Casimir bounds for Fe₁₂ as a truncated tetrahedron

All 12 sites are Fe³⁺ (s = 5/2). H = Σ J Sᵢ·Sⱼ over 18 bonds (model values, cm⁻¹):
J = 60 on 1–11, 1–12, 2–3, 2–4, 3–4, 5–6, 5–7, 6–7, 8–9, 8–10, 9–10, 11–12
J = 40 on 1–2, 3–9, 4–5, 6–12, 7–8, 10–11
Bound E₀, the lowest of its 2.2×10⁹ energies, by splitting H into solvable pieces.

Bounds, including those in the coupled state's steps, are rounded outwards (lower ones down, upper ones up). Gaps, the slack and its shares come from the printed numbers.

If H is a sum of pieces, E₀ is at least the sum of their lowest eigenvalues. S(A) sums the spins on the sites A, so S(A)² = Σ s(s+1) + 2Σ Sᵢ·Sⱼ. Two such spins of sizes a and b, coupled to c (written a ⊗ b → c), have S(A)·S(B) = [c(c+1) − a(a+1) − b(b+1)]/2. Images are under the 24 symmetries generated by (3 4)(5 9)(6 10)(7 8)(11 12), (1 2)(3 11)(4 12)(5 6)(9 10) and (1 3 10)(2 9 11)(4 8 12)(5 7 6).

Minimizing each bond, E₀ ≥ −6×40×(5/2)×(5/2 + 1) − 12×60×(5/2)×(5/2 + 1) = −8400. That would need S₁·S(2,11,12) = −3×8.75 = −26.25, below its minimum −21.25.

A star is a site with some of its neighbours. A linear program shares the couplings among stars:
  20 S₁·S(2,11,12) ≥ −20×(5/2)×(15/2 + 1) = −425 [12 images]
  10 S₁·S(11,12) ≥ −10×(5/2)×(5 + 1) = −150 [12 images]
Pairs in several pieces get their full J: 2×20 = 40 on 1–2; 2×20 + 2×10 = 60 on 1–11 (and pairs equivalent by symmetry). So E₀ ≥ −12×425 − 12×150 = −6900. No weights do better: ⟨Sᵢ·Sⱼ⟩ = −6.25 on 1–2, 3–9, 4–5, 6–12, 7–8, 10–11; −7.5 on 1–11, 1–12, 2–3, 2–4, 3–4, 5–6, 5–7, 6–7, 8–9, 8–10, 9–10, 11–12 obeys all such inequalities at this energy. But it makes S(1,11,12)² = 26.25 + 2×(−3×7.5) = −18.75, below its minimum 0.75.

Adding triangles:
  30 S(1,11,12)² ≥ 30×(1/2)×(3/2) = 22.5; likewise S(2,3,4)², S(5,6,7)² and S(8,9,10)²
  40 S₁·S₂ ≥ −40×(5/2)×(5/2 + 1) = −350; likewise S₃·S₉, S₄·S₅, S₆·S₁₂, S₇·S₈ and S₁₀·S₁₁
Subtract the squares' s(s+1) terms, 360×8.75 = 3150. So E₀ ≥ 4×22.5 − 6×350 − 3150 = −5160.

S(A)², S(B)² and S(A)·S(B) commute, so mixed pieces are solvable too, bonded or not:
  −1.2 S(1,2)·S(3,6,9,12) + 0.9 S(1,2)² + 0.3 S(3,6,9,12)² is least at 5 ⊗ 10 → 15: −1.2×50 + 0.9×30 + 0.3×110 = 0 [12 images]
  −4 S(1,5,9)·S(2,3,4) + 2.4 S(1,5,9)² + 1.3 S(2,3,4)² is least at 1/2 ⊗ 1/2 → 1: −4×0.25 + 2.4×0.75 + 1.3×0.75 = 1.775 [4 images]
  −2.4 S(1,11,12)·S(2,3,4) + 1.1 S(1,11,12)² + 1.1 S(2,3,4)² is least at 1/2 ⊗ 1/2 → 1: −2.4×0.25 + 1.1×0.75 + 1.1×0.75 = 1.05 [6 images]
  22.2 S₁·S(2,11,12) + 4.4 S(2,11,12)² is least at 5/2 ⊗ 11/2 → 3: 22.2×(−16.25) + 4.4×35.75 = −203.45 [12 images]
Pairs in several pieces get their full J: 2×22.2 + 2×1.8 + 4×0.6 − 2.4 − 2×4 = 40 on 1–2; 8.8 − 2×1.2 − 2.4 − 4 = 0 on 1–3; 4.8 − 2×1.2 − 2.4 = 0 on 1–5; 4×0.6 − 2.4 = 0 on 1–7; 2×22.2 + 8.8 + 2.6 + 3×2.2 − 2×1.2 = 60 on 1–11 (and pairs equivalent by symmetry). Subtract the squares' s(s+1) terms, 278.4×8.75 = 2436. So E₀ ≥ 4×1.775 + 6×1.05 − 12×203.45 − 2436 = −4864.

Any state's mean energy bounds E₀ from above. A collinear state with 2, 3, 5, 6, 8, 11 down frustrates 1–12, 2–3, 5–6, 9–10 and gives −8×375 − 6×250 + 4×375 = −3000. In a coupled state Sᵢ acts as gᵢS(A) (projection theorem), with g = 1 at first. Joining A to B adds the energy K times the product S(A)·S(B), where K = Σ J gᵢgⱼ over the bonds between them:
  Align S(6,8) to 5: g = 1/2.
  Align S(9,11) to 5: g = 1/2.
  S(9,11) with S₁₀, 5 ⊗ 5/2 → 5/2: product (8.75 − 30 − 8.75)/2 = −15, K = 60×(1/2) + 40×(1/2) = 50, energy −750; g scales by (30 − 15)/8.75 = 12/7 and −5/7.
  S(6,8) with S₁₂, 5 ⊗ 5/2 → 5/2: product (8.75 − 30 − 8.75)/2 = −15, K = 40×(1/2) = 20, energy −300; g scales by (30 − 15)/8.75 = 12/7 and −5/7.
  S(6,8,12) with S₇, 5/2 ⊗ 5/2 → 1: product (2 − 8.75 − 8.75)/2 = −7.75, K = 60×(6/7) + 40×(6/7) = 600/7, energy −4650/7; g scales by 1/2 and 1/2.
  S₂ with S(9,10,11), 5/2 ⊗ 5/2 → 5: product (30 − 8.75 − 8.75)/2 = 6.25, K = 0, energy 0; g scales by 1/2 and 1/2.
  S₁ with S(2,9,10,11), 5/2 ⊗ 5 → 5/2: product (8.75 − 8.75 − 30)/2 = −15, K = 40×(1/2) + 60×(3/7) = 320/7, energy −4800/7; g scales by (8.75 − 15)/8.75 = −5/7 and 12/7.
  S(1,2,9,10,11) with S₃, 5/2 ⊗ 5/2 → 1: product (2 − 8.75 − 8.75)/2 = −7.75, K = 60×(6/7) + 40×(36/49) = 3960/49, energy −30690/49; g scales by 1/2 and 1/2.
  S(1,2,3,9,10,11) with S₄, 1 ⊗ 5/2 → 3/2: product (3.75 − 2 − 8.75)/2 = −3.5, K = 60×(3/7) + 60×(1/2) = 390/7, energy −195; g scales by (2 − 3.5)/3.75 = −2/5 and 7/5.
  S₅ with S(6,7,8,12), 5/2 ⊗ 1 → 3/2: product (3.75 − 8.75 − 2)/2 = −3.5, K = 60×(3/7) + 60×(1/2) = 390/7, energy −195; g scales by (8.75 − 3.5)/3.75 = 7/5 and −2/5.
  S(1,2,3,4,9,10,11) with S(5,6,7,8,12), 3/2 ⊗ 3/2 → 0: product (0 − 3.75 − 3.75)/2 = −3.75, K = 60×(1/7)×(1/7) + 40×(7/5)×(7/5) + 60×(−6/35)×(−36/245) + 60×(−6/35)×(6/49) + 60×(−36/245)×(1/7) > 78.616, energy < −294.81.
So E₀ ≤ −750 − 300 − 4650/7 − 4800/7 − 30690/49 − 2×195 − 294.81 < −3711.1, with S = 0.

method | certified E₀ | relative gap to −4384.3
18 bonds | ≥ −8400.0 | 92%
+ 48 stars | ≥ −6900.0 | 57%
+ 4 triangles | ≥ −5160.0 | 18%
34 pieces as above | ≥ −4864.0 | 11%
best mixed pieces found on pairs, ≤ 6 connected sites, stars or bicliques (<0.1 s) | ≥ −4862.7 | 11%
SDP, ⟨O†O⟩ ≥ 0 for O linear in the spins (5 moments, <0.1 s) | ≥ −5250.1 | 20%
SDP, O quadratic (117 moments, 0.1 s) | ≥ −4521.0 | 3.1%
collinear | ≤ −3000.0 | 32%
coupled | ≤ −3711.1 | 15%
matrix-product state (80 multiplets kept, S = 0, 4 s) | ≤ −4384.3 | 0

Uncertified ⟨Sᵢ·Sⱼ⟩, averaged over images, in the matrix-product state (coupled state in brackets): −6.89 (−7.03) on 1–2, −3.79 (−2.81) on 1–11. The last split's slack, −4384.3 + 4864 = 479.7, divides among its pieces by how far their means in that state (from unrounded correlations) exceed their minima:
piece | mean | minimum | share with images
22.2 S₁·S(2,11,12) + 4.4 S(2,11,12)² | −189.3 | −203.45 | 35%
−4 S(1,5,9)·S(2,3,4) + 2.4 S(1,5,9)² + 1.3 S(2,3,4)² | 42.3 | 1.775 | 34%
−1.2 S(1,2)·S(3,6,9,12) + 0.9 S(1,2)² + 0.3 S(3,6,9,12)² | 7.6 | 0 | 19%
−2.4 S(1,11,12)·S(2,3,4) + 1.1 S(1,11,12)² + 1.1 S(2,3,4)² | 10.5 | 1.05 | 12%